Sharing the kinetic energy among the terms of the potential −4/√r + 0.25r + r⁶

In the continuum in three dimensions, H = −∇² + V(r) (ħ = 1, mass ½), with V(r) = −4/√r + 0.25r + r⁶. Bound the lowest level E for ℓ = 1, ℓ = 3 and ℓ = 5 by splitting H into three one-term problems. Errors, in brackets, are relative to the kinetic energy.

Bounds are rounded outwards (lower ones down, upper ones up), and the scaled levels ε are rounded down. Errors come from the printed numbers.

Give each term a share x of T = −∇². The lowest level of a sum is at least the sum of the lowest levels, which by scaling are 4^(4/3) ε/x^(1/3) for −4/√r, 0.25^(2/3) x^(1/3) ε for 0.25r and x^(3/4) ε for r⁶. Each ε is the level for coefficients of unit size. It depends on λ, where the centrifugal term is (λ² − ¼)/r². Validated node counts bound ε from below. The best shares make ⟨T⟩ equal in the pieces' own ground states. Next, λ²/r² can have its own shares y, so that a piece's kinetic part is proportional to x(−d²/dr² − 1/(4r²)) + yλ²/r², and its own λ is λ√(y/x). The best y make the pieces agree on ⟨1/r²⟩ too. Moments are uncertified, as is a piece's slack, which is its energy in the true state minus its lowest level. Errors are measured from the middle of the true level's interval.

For ℓ = 1, λ = 1.5, and the true level has 4.4429 < E < 4.4430, ⟨T⟩ ≈ 6.68 and ⟨1/r²⟩ ≈ 1.66. With ε = −0.286611, 3.36125 and 8.46549, equal shares give −2.625 + 0.925 + 3.714, or E ≥ 2.01 (36%), and ⟨T⟩ ≈ 2.62, 0.925 and 8.36. Shares 0.165, 0.0172 and 0.8178 give −3.318 + 0.344 + 7.280, or E ≥ 4.30 (2.1%), with ⟨T⟩ ≈ 6.70, 6.67 and 6.68, and ⟨1/r²⟩ ≈ 2.11, 1.87 and 1.59. With both kinds of share:
term | x | y | own λ | ε | level | ⟨1/r²⟩ | share of slack
−4/√r | 0.066 | 0.236 | 2.8365 | −0.206879 | −3.2505 | 1.68 | 84%
0.25r | 0.012 | 0.0214 | 2.0031 | 3.82027 | 0.3471 | 1.67 | 7%
r⁶ | 0.922 | 0.7426 | 1.3462 | 7.77793 | 7.3183 | 1.67 | 9%
This sums to E ≥ 4.414 (0.43%), so y removes 80% of the error. The radial function r exp(−½(r/b)²) has ⟨H⟩ ≈ 2.5/b² − 3.40922/√b + 0.376126b + 39.375b⁶. At b = 0.603 that is 6.876 − 4.390 + 0.227 + 1.893, so E ≤ 4.61 (2.5%). The radial function r exp(−½(r/b)^2.5) has ⟨H⟩ ≈ 3.78745/b² − 3.72554/√b + 0.310542b + 10.1361b⁶. At b = 0.752 that is 6.6975 − 4.2962 + 0.2335 + 1.8331, so E ≤ 4.468 (0.38%).

For ℓ = 3, λ = 3.5, and the true level has 15.43736 < E < 15.43737, ⟨T⟩ ≈ 14.5 and ⟨1/r²⟩ ≈ 0.862. With ε = −0.184006, 5.05092 and 18.9027, equal shares give −1.69 + 1.39 + 8.29, or E ≥ 7.9 (52%), and ⟨T⟩ ≈ 1.69, 1.39 and 18.7. Shares 0.0665, 0.00993 and 0.92357 give −2.8838 + 0.4308 + 17.8085, or E ≥ 15.355 (0.57%), with ⟨T⟩ ≈ 14.5, 14.5 and 14.5, and ⟨1/r²⟩ ≈ 1.00, 0.945 and 0.853. With both kinds of share:
term | x | y | own λ | ε | level | ⟨1/r²⟩
−4/√r | 0.019 | 0.0825 | 7.2932 | −0.119046 | −2.83276 | 0.862
0.25r | 0.0053 | 0.0118 | 5.2224 | 6.303 | 0.43611 | 0.862
r⁶ | 0.9757 | 0.9057 | 3.3721 | 18.1589 | 17.82694 | 0.862
This sums to E ≥ 15.4302 (0.049%), so y removes 91% of the error. The radial function r³ exp(−½(r/b)^2.7) has ⟨H⟩ ≈ 8.68689/b² − 3.31552/√b + 0.376934b + 20.6113b⁶. At b = 0.775 that is 14.4631 − 3.7662 + 0.2921 + 4.4660, so E ≤ 15.455 (0.12%).

For ℓ = 5, λ = 5.5, and the true level has 28.52463 < E < 28.52464, ⟨T⟩ ≈ 24.1 and ⟨1/r²⟩ ≈ 0.640. With ε = −0.141309, 6.49301 and 31.7192, equal shares give −1.29 + 1.79 + 13.91, or E ≥ 14.4 (59%), and ⟨T⟩ ≈ 1.29, 1.79 and 31.3. Shares 0.0372, 0.00675 and 0.95605 give −2.68783 + 0.48698 + 30.66780, or E ≥ 28.466 (0.24%), with ⟨T⟩ ≈ 24.1, 24.0 and 24.1, and ⟨1/r²⟩ ≈ 0.716, 0.686 and 0.637. With both kinds of share:
term | x | y | own λ | ε | level | ⟨1/r²⟩
−4/√r | 0.0092 | 0.0434 | 11.946 | −0.0874465 | −2.64988 | 0.640
0.25r | 0.0033 | 0.00768 | 8.3905 | 8.33257 | 0.49232 | 0.640
r⁶ | 0.9875 | 0.94892 | 5.3915 | 30.9699 | 30.67910 | 0.640
This sums to E ≥ 28.5215 (0.013%), so y removes 95% of the error. The radial function r⁵ exp(−½(r/b)^2.7) has ⟨H⟩ ≈ 13.6206/b² − 3.06224/√b + 0.436671b + 42.3398b⁶. At b = 0.752 that is 24.0858 − 3.5313 + 0.3284 + 7.6570, so E ≤ 28.540 (0.064%).